The best shape of cluster for the t–J model on the simple cubic lattice at n = 2/3

Spin-½ electrons move on an infinite three-dimensional lattice, and the operators c are projected so that no site is doubly occupied. The bond vectors, in the lattice basis, are (1,0,0), (0,1,0), (0,0,1). Each site has six bonds.

  H = Σ_bonds [−t T_ij + J(S_i·S_j − (1/4) n_i n_j)],

with T_ij = Σ_σ (c†_iσ c_jσ + h.c.), n_i = n_i↑ + n_i↓ and S_i the spin at i. Here t = 1 and J = 0.5. There are n = 2/3 electrons per site, and e is the ground-state energy per site.

Which of these clusters of six sites gives the highest lower bound on e? Sites are named by position, so 100 is the site at (1,0,0).
  (a) 001 002 010 101 110 111
  (b) 001 002 010 011 100 101
  (c) 010 011 012 101 111 121
  (d) 001 010 011 012 021 111
  (e) 001 002 010 011 101 111
  (f) 000 001 002 011 101 111
  (g) 000 001 010 011 100 111
  (h) 000 001 010 101 110 111
  (i) 000 001 010 011 100 101

Bounds are rounded outwards (lower ones down, upper ones up). Gaps come from the printed numbers.

Averaging a ground state over the lattice's symmetries keeps its energy and gives equivalent terms equal means. So if a cluster operator h has the same total coefficient, for each type of term, as one cell of H − μ Σ n_i, then e − (2/3)μ = ⟨h⟩, which is at least the lowest level λ of h over all sectors of particle number and Sᶻ. Each bound has its own best μ, and a cluster's means refer to a mixture of the lowest states of h with the right density. A cell has three bonds, so with the sites numbered as listed, equal weights are:
cluster | bonds | shape | weight of a bond | of a site
(a) | 12 14 35 46 56 | path | 3/5 | 1/6
(b) | 12 14 16 34 56 | tree | 3/5 | 1/6
(c) | 12 23 25 45 56 | tree | 3/5 | 1/6
(d) | 13 23 34 35 36 | star | 3/5 | 1/6
(e) | 12 14 15 34 46 56 | 4-ring, two dangling sites | 1/2 | 1/6
(f) | 12 23 24 25 46 56 | 4-ring, two dangling sites | 1/2 | 1/6
(g) | 12 13 15 24 34 46 | 4-ring, two dangling sites | 1/2 | 1/6
(h) | 12 13 24 35 46 56 | 6-ring | 1/2 | 1/6
(i) | 12 13 15 24 26 34 56 | two 4-rings | 3/7 | 1/6

Upper bounds come from trial states. Uncorrelated sites, filled at random, have energy −1/6. A Fermi sea with one fixed spin direction on each site (a net spin of 0.33 per site) gives e ≤ −0.9044. Separate rods holding 2/3 of the bonds, in matrix-product states of bond dimension 120, give e ≤ −1.0110. A gap is the distance from a lower bound to −1.0110, relative to the energy −1/6 + 1.0110 ≈ 0.8443 gained over the uncorrelated sites.

Each bound is at its best μ. N lists the particle numbers in one optimal mixture, with uncertified probabilities.
cluster | equal weights | optimized weights | gap | N | seconds
(a) | −2.2262 | −2.1497 | 135% | 4 | 0.1
(b) | −2.1004 | −2.0073 | 118% | 4 | 0.1
(c) | −2.1641 | −2.0110 | 118% | 4 | 0.1
(d) | −1.7119 | −1.6857 | 80% | 4 | <0.1
(e) | −1.9820 | −1.8546 | 99.9% | 4 | 0.2
(f) | −1.9945 | −1.8462 | 99% | 4 | 0.1
(g) | −1.9832 | −1.8747 | 102% | 4 | 0.2
(h) | −2.0185 | −2.0185 | 119% | 4 | <0.1
(i) | −1.8892 | −1.8081 | 94% | 4 | 0.1

Cluster (d) is best either way. More bonds do not settle it: (i) has 7, against 5 in (d). Reweighting helps (c) most, by 0.1531.

The weights of (a), at μ = 1.67, round to
  h = −0.57(T_12 + T_35)/2 − 1.43(T_14 + T_56)/2 − T_46 + 0.22(S_1·S_2 + S_3·S_5)/2 + 0.77(S_1·S_4 + S_5·S_6)/2 + 0.51 S_4·S_6 − 0.275(n_1 n_2 + n_3 n_5)/2 + 0.03(n_1 n_4 + n_5 n_6)/2 − 0.13 n_4 n_6 − 0.57(n_1 + n_5)/2 − 0.03(n_2 + n_3)/2 − 1.07(n_4 + n_6)/2.
With 0, 1, 2, … electrons the lowest levels are about 0.00, −1.87, −2.82, −3.14, −3.263, −3.21, −2.75. The proved minimum gives e ≥ −3.2631 + 1.67 × 2/3 ≥ −2.1498. Keeping more decimals of the minimum gives −2.1497.

The weights of (i), at μ = 1.6, round to
  h = −0.62 T_12 − 1.65(T_13 + T_15 + T_24 + T_26)/4 − 0.73(T_34 + T_56)/2 + 0.38 S_1·S_2 + 0.98(S_1·S_3 + S_1·S_5 + S_2·S_4 + S_2·S_6)/4 + 0.14(S_3·S_4 + S_5·S_6)/2 − 0.04 n_1 n_2 − 0.095(n_1 n_3 + n_1 n_5 + n_2 n_4 + n_2 n_6)/4 − 0.24(n_3 n_4 + n_5 n_6)/2 − (n_1 + n_2)/2 − 0.6(n_3 + n_4 + n_5 + n_6)/4.
The levels are about 0.00, −1.47, −2.42, −2.81, −2.875, −2.81, −2.61. The proved minimum gives e ≥ −2.8754 + 1.6 × 2/3 ≥ −1.8088. A separate certificate, not shown, has less rounded coefficients, and its own minimum over all particle numbers gives −1.8081.

For (d), at μ = 0.97, h is the sum over rows of the coefficient times the average of the operators.
operators | equal share | mean at equal shares (uncertified) | optimized coefficient, rounded
n_i, total −0.97:
  n_1, n_2, n_4, n_5, n_6 | 5/6 | 0.68 | −0.32
  n_3 | 1/6 | 0.58 | −0.65
The terms that leave no choice add −3(T_13 + T_23 + T_34 + T_35 + T_36)/5 + 1.5(S_1·S_3 + S_2·S_3 + S_3·S_4 + S_3·S_5 + S_3·S_6)/5 − 0.375(n_1 n_3 + n_2 n_3 + n_3 n_4 + n_3 n_5 + n_3 n_6)/5.
The levels are about 0.00, −1.73, −2.325, −2.321, −2.332, −2.312, −1.87. The proved minimum gives e ≥ −2.3324 + 0.97 × 2/3 ≥ −1.6858. Keeping more decimals of the minimum gives −1.6857. Equal weights let ⟨n_1⟩ exceed ⟨n_3⟩ by 0.10, and the optimum brings both to about 0.67.

The gap 0.6747 of (d) splits among the terms of H by the difference of their uncertified means:
term | coefficient per site | mean in the bound | in the best trial state | part of the gap
T_ij | −3 | 0.46188 | 0.25275 | 0.6274
S_i·S_j | 1.5 | −0.10000 | −0.06255 | 0.0562
n_i n_j | −0.375 | 0.40000 | 0.42394 | −0.0090
These approximate parts add up to 0.6746.

Two shapes can share H, each adding its own λ. Pairing (d) with (a), (b), (c), (e), (f), (g), (h) or (i) gains nothing at this precision.

Result: −1.6857 ≤ e ≤ −1.0110, a gap of 80%. The lower bound comes from cluster (d), as worked above. The best mean-field energy found, −0.9044, is too high by 0.1066 to 0.7813.

With J tripled, the optimized bounds become (a) −3.0344, (b) −2.7988, (c) −2.7897, (d) −2.3334, (e) −2.6078, (f) −2.5347, (g) −2.6495, (h) −2.8138 and (i) −2.5710, so the lead is unchanged.